Finite-size gap criteria for a qubit chain with a deformed, magnetized cluster state

On an infinite chain with the states |0⟩, |1⟩, Ω has amplitudes ⋯A(s₁)A(s₂)⋯, where
A(0) = [[0,0], [1,1]]
A(1) = [[2,−2/3], [0,0]]
In H = Σhᵢ, each h projects 3 adjacent sites on the kernel of their density matrix in Ω. Bound the bulk gap Δ.

All bounds are rounded outwards (lower ones down, upper ones up). The percentage width comes from the printed bounds, as does the percentage after “at least”, which is rounded down.

The entries of A(s₁)A(s₂)A(s₃) give the 3-site states that occur in Ω:
(1,1): −(2/3)|100⟩ − (4/3)|101⟩ − (4/3)|110⟩ + 8|111⟩
(1,2): −(2/3)|100⟩ + (4/9)|101⟩ − (4/3)|110⟩ − (8/3)|111⟩
(2,1): |000⟩ + 2|001⟩ − (2/3)|010⟩ + 4|011⟩
(2,2): |000⟩ − (2/3)|001⟩ − (2/3)|010⟩ − (4/3)|011⟩
They span 4 of 8 dimensions. Products of length 2 span all 2×2 matrices and 3 sites have exactly 4 zero-energy states. So on any longer stretch those differ only by their end indices, and Ω is the infinite chain's only one. The range of h is the orthogonal complement, spanned by these orthogonal vectors (squared norms in brackets):
φ₁ = 2|000⟩ + 3|010⟩ (13)
φ₂ = 2|001⟩ − |011⟩ (5)
φ₃ = 2|100⟩ − |110⟩ (5)
φ₄ = 6|101⟩ + |111⟩ (37)

H² is H plus anticommutators, and only those of overlapping terms can be negative. Projectors obey {h₁,h₂} ≥ −c(h₁ + h₂), where c² is the largest eigenvalue x < 1 of h₁h₂. Its distinct blocks with such an x above 0, with the inner products of the unnormalized vectors:
φ₁|0⟩, φ₂|0⟩ against |0⟩φ₁, |0⟩φ₃: [[4,6], [6,1]]; (4225x − 1024)(x − 1) = 0; x = 1024/4225
φ₁|1⟩, φ₂|1⟩ against |0⟩φ₂, |0⟩φ₄: [[4,18], [−2,−1]]; (12025x − 1024)(x − 1) = 0; x = 1024/12025
φ₃|1⟩, φ₄|1⟩ against |1⟩φ₂, |1⟩φ₄: [[4,−6], [−6,1]]; (34225x − 1024)(x − 1) = 0; x = 1024/34225
So c ≤ 32/65, and likewise 0 at distance 2: H² ≥ (1 − 2Σc)H gives Δ ≥ 1/65.

Finite-size criteria. Let εₘ be the least nonzero level of m consecutive terms. Here ε₉ ≥ 0.5428, so for weights wⱼ the translates of (Σwⱼhⱼ)² sum to at least ε₉(Σwⱼ)²H/9, by Cauchy–Schwarz. That sum counts the products of terms n apart with weight qₙ = Σwⱼwⱼ₊ₙ. Compared with q₂H², it lacks only products of commuting terms, which are ≥ 0, and h² = h and {h,h′} ≤ h² + h′² bound its excess.
Knabe's flat weights: w = (1, 1, 1, 1, 1, 1, 1, 1, 1), q = (9, 8, 7, 6, 5, 4, 3, 2, 1), so 7H² + 4H ≥ (9²/9)·0.5428H, and Δ ≥ 0.126.
Gosset and Mozgunov's j(m + 1 − j): w = (9, 16, 21, 24, 25, 24, 21, 16, 9), q = (3333, 3168, 2772, 2240, 1659, 1104, 634, 288, 81), so 2772H² + 1353H ≥ (165²/9)·0.5428H, and Δ ≥ 0.104.

The transfer map E(X) = ΣA(s)XA(s)ᵀ is [[36,−12,−12,4], [0,0,0,0], [0,0,0,0], [9,9,9,9]]/9 on X₁₁,X₁₂,X₂₁,X₂₂. From x²(9x² − 45x + 32) = 0 its top eigenvalue is λ = (15 + √97)/6, with left eigenvector L = [[1,−0.2878], [−0.2878,0.1415]] and right R = diag(1, 0.3183). The next in modulus is 0.8585, so the correlation length is 0.635.

Upper bound. Superpose, with phases zˣ = e^(ikx), the states in which site x has B in place of A, where B(0) = e₂₁ + e₂₂, B(1) = 0 in matrix units eᵢⱼ. A term of H feels only the copies with B under it, and each φ contributes (from unrounded λ, L and R, here and below):
φ | N = ⟨φ|BAA + zABA + z²AAB⟩ | tr(N†LNR)/‖φ‖²
φ₁ | 2ze₂₁ + 2ze₂₂ | 0.05739
φ₂ | 4ze₂₁ − (4/3)ze₂₂ | 0.4687
φ₃ | −(4/3)ze₁₁ − (4/3)ze₁₂ | 0.4687
φ₄ | −8ze₁₁ + (8/3)ze₁₂ | 1.791
The sum 2.786, over λ³tr(LR) = 74.23, is the energy per site: 0.03753 at k = 0. Less their component 0.0431 along Ω, copies 0,1,2,3 sites apart overlap by 0.0412, 0.00855, 0.00177, 0.000367, and the Fourier sum of all overlaps is the squared norm per site, 0.06280. So Δ ≤ 0.598. The single mode Σₓe^(ikx)(Oₓ − ⟨O⟩)Ω with O = |0⟩⟨0| and k = 0 gives 0.598. Optimizing B on 1, 2, 3, 4, 5, 6 sites (4, 8, 16, 32, 64, 128 parameters, 0.08 s) gives Δ ≤ 0.5897, 0.58863, 0.58846, 0.58844, 0.58844, 0.58844 at k = 0.

The lower bounds from each length follow. A semidefinite program also finds a γ for which H² − γH splits into positive m-term pieces and positive distant products, so Δ ≥ γ.
m | largest matrix | εₘ ≥ | Knabe | Gosset–Mozgunov | unknowns in the program | γ | seconds
3 | 8 | 0.4524 | none | none | 24 | 0.512 | 0.03
4 | 16 | 0.4697 | none | none | 112 | 0.5787 | 0.04
5 | 32 | 0.4967 | none | none | 480 | 0.5873 | 0.1
6 | 64 | 0.5175 | none | none | 1984 | 0.58826 | 2
7 | 128 | 0.5305 | none | none | – | not run | 0.04
8 | 256 | 0.5381 | 0.0508 | 0.00547 | – | not run | 0.2
9 | 512 | 0.5428 | 0.126 | 0.104 | – | not run | 1

So 0.58826 ≤ Δ ≤ 0.58844, a width of 0.031% of the upper bound. The level ε₉ ≤ 0.5429, with 7, 16, 14, 9, 8, 9, 14, 16, 7% of its energy on successive terms, lies at least 7.7% below Δ: the ends put it inside the bulk gap.

Multiplying A(1) by t and rebuilding h gives these brackets, from γ on 5 terms and B on 5 sites:
t | correlation length | Δ
1/3 | 0.927 | 0.371 to 0.377
1/2 | 1.44 | 0.199 to 0.201
1 | 0.635 | 0.587 to 0.589
2 | 0.344 | 0.889 to 0.890
3 | 0.270 | 0.950 to 0.951